Is Seidl's plan optimal for five particles with a Gaussian repulsion?

On a continuous line, the unit cells from x = 0 to 13 have constant densities ρ = A 0.15, B 0.25, C 0.35, D 0.4, E 0.5, F 0.55, G 0.6, H 0.55, J 0.5, K 0.4, L 0.35, M 0.25, P 0.15. Pairs at distance d repel with w = exp(−d²/4). V is the least mean repulsion of any plan, a joint distribution of the 5 positions with density ρ.

Bounds on V are rounded outwards (lower ones down, upper ones up), and percentages come from the printed numbers. Numbers after “at least” are rounded down, and those after “within” up, as is the constant κ.

With ∫xρ = 32.5 and ∫x²ρ ≈ 258.47, the mean d² of a pair is at most (1/2)(258.47 − 1056.25/5) ≈ 23.6, which would need a fixed centre of mass. As w is falling and convex in d², V ≥ 0.027.

The running totals of ρ are 0.15, 0.4, 0.75, 1.15, 1.65, 2.2, 2.8, 3.35, 3.85, 4.25, 4.6, 4.85, 5. Seidl's plan puts particles where they reach t, t + 1, t + 2, t + 3 and t + 4, for t uniform in (0, 1), moving linearly through
t | positions | repulsion, at the unrounded positions
0 | 0, 3.63, 5.64, 7.36, 9.38 | 1.301
0.15 | 1, 4, 5.91, 7.64, 9.75 | 1.373
0.2 | 1.2, 4.1, 6, 7.73, 9.88 | 1.382
0.25 | 1.4, 4.2, 6.08, 7.82, 10 | 1.392
0.35 | 1.8, 4.4, 6.25, 8, 10.29 | 1.409
0.4 | 2, 4.5, 6.33, 8.1, 10.43 | 1.421
0.6 | 2.57, 4.9, 6.67, 8.5, 11 | 1.421
0.65 | 2.71, 5, 6.75, 8.6, 11.2 | 1.409
0.75 | 3, 5.18, 6.92, 8.8, 11.6 | 1.392
0.8 | 3.13, 5.27, 7, 8.9, 11.8 | 1.382
0.85 | 3.25, 5.36, 7.09, 9, 12 | 1.373
1 | 3.63, 5.64, 7.36, 9.38, 13 | 1.301
Integrating over t gives V ≤ 1.3811. The plan would be optimal if w were convex in d, but w is concave below d ≈ 1.41. The tangent at d = 2.25 stays under w down to 0, and using it on that stretch makes w convex and gives V ≥ 1.3414. The two differ because neighbours come within 1.73.

A plan on cell centres becomes a continuous one, with the same distances, when all particles slide together across their cells. This one gives V ≤ 1.461:
probability | cells | d | repulsion, rounded
0.15 | ADFHK | 3, 5, 7, 9, 2, 4, 6, 2, 4, 2 | 1.2477
0.05 | BEFHK | 3, 4, 6, 8, 1, 3, 5, 2, 4, 2 | 1.7640
0.05 | BEGHK | 3, 5, 6, 8, 2, 3, 5, 1, 3, 2 | 1.8347
0.1 | BEGHL | 3, 5, 6, 9, 2, 3, 6, 1, 4, 3 | 1.4834
0.05 | BEGJL | 3, 5, 7, 9, 2, 4, 6, 2, 4, 2 | 1.2477
0.2 | CEGJL | 2, 4, 6, 8, 2, 4, 6, 2, 4, 2 | 1.5267
0.05 | CEGJM | 2, 4, 6, 9, 2, 4, 7, 2, 5, 3 | 1.2477
0.1 | CFGJM | 3, 4, 6, 9, 1, 3, 6, 2, 5, 3 | 1.4834
0.05 | DFGJM | 2, 3, 5, 8, 1, 3, 6, 2, 5, 3 | 1.8347
0.05 | DFHJM | 2, 4, 5, 8, 2, 3, 6, 1, 4, 3 | 1.7640
0.15 | DFHKP | 2, 4, 6, 9, 2, 4, 7, 2, 5, 3 | 1.2477

For a lower bound, take any plan and round each coordinate up or down at random, independently and without bias, to a mesh of spacing h. That adds a variance of h²/6 on average, so if w″ ≤ κ the repulsion rises by at most κh²/6 for each pair, or 5κh²/3 in all. Here w″ peaks at d² = 6, and κ = 0.224 suffices. Whatever the plan, each cell's weight goes equally to its ends, giving node occupations m. So for any potential u on the nodes, the rounded plan costs at least the mesh bound, Σmu + min(repulsion − Σu), minimized over all their configurations. For h = 1, with an optimal u rounded:
x = 0, 1, 2, 3, 4, 5, 6, 7, 8, 9, 10, 11, 12, 13: m = 0.075, 0.2, 0.3, 0.375, 0.45, 0.525, 0.575, 0.575, 0.525, 0.45, 0.375, 0.3, 0.2, 0.075; u = 0, 0.089, 0.368, 0.649, 1, 1.237, 1.473, 1.473, 1.237, 1, 0.649, 0.368, 0.089, 0
Rounded down, Σmu is 4.6359 and the minimum is −3.2007, with particles at 0, 4, 6, 7 and 10.

Finer meshes, with upper bounds from sliding plans across cells of side h (the best of which stands for V in gap/V), give
h | nodes | mesh bound | 5κh²/3, rounded up | V ≥ | V ≤ | gap/V | time
1 | 14 | 1.435 | 0.374 | 1.061 | 1.461 | 29% | 0.02 s
1/2 | 27 | 1.398 | 0.094 | 1.304 | 1.404 | 7.2% | 0.2 s
1/4 | 53 | 1.3849 | 0.0234 | 1.3615 | 1.3868 | 1.8% | 4 s

The best of these bounds are 1.3615 ≤ V ≤ 1.3811, so Seidl's plan is within 1.5%, but not proved optimal. Changing the range in w = exp(−d²/s), and taking the better of the mesh h = 1/4 and the bounds from Seidl's plan:
s | V ≥ | V ≤ | Seidl's plan | which is
1 | 0.08621 | 0.08622 | 0.08622 | optimal, as the tangent at d = 1.13 leaves w unchanged at all its distances
9 | 2.8949 | 2.9073 | 2.9073 | within 0.43%, but not proved optimal
36 | 6.1249 | 6.1308 | 6.1946 | too high by at least 1.0%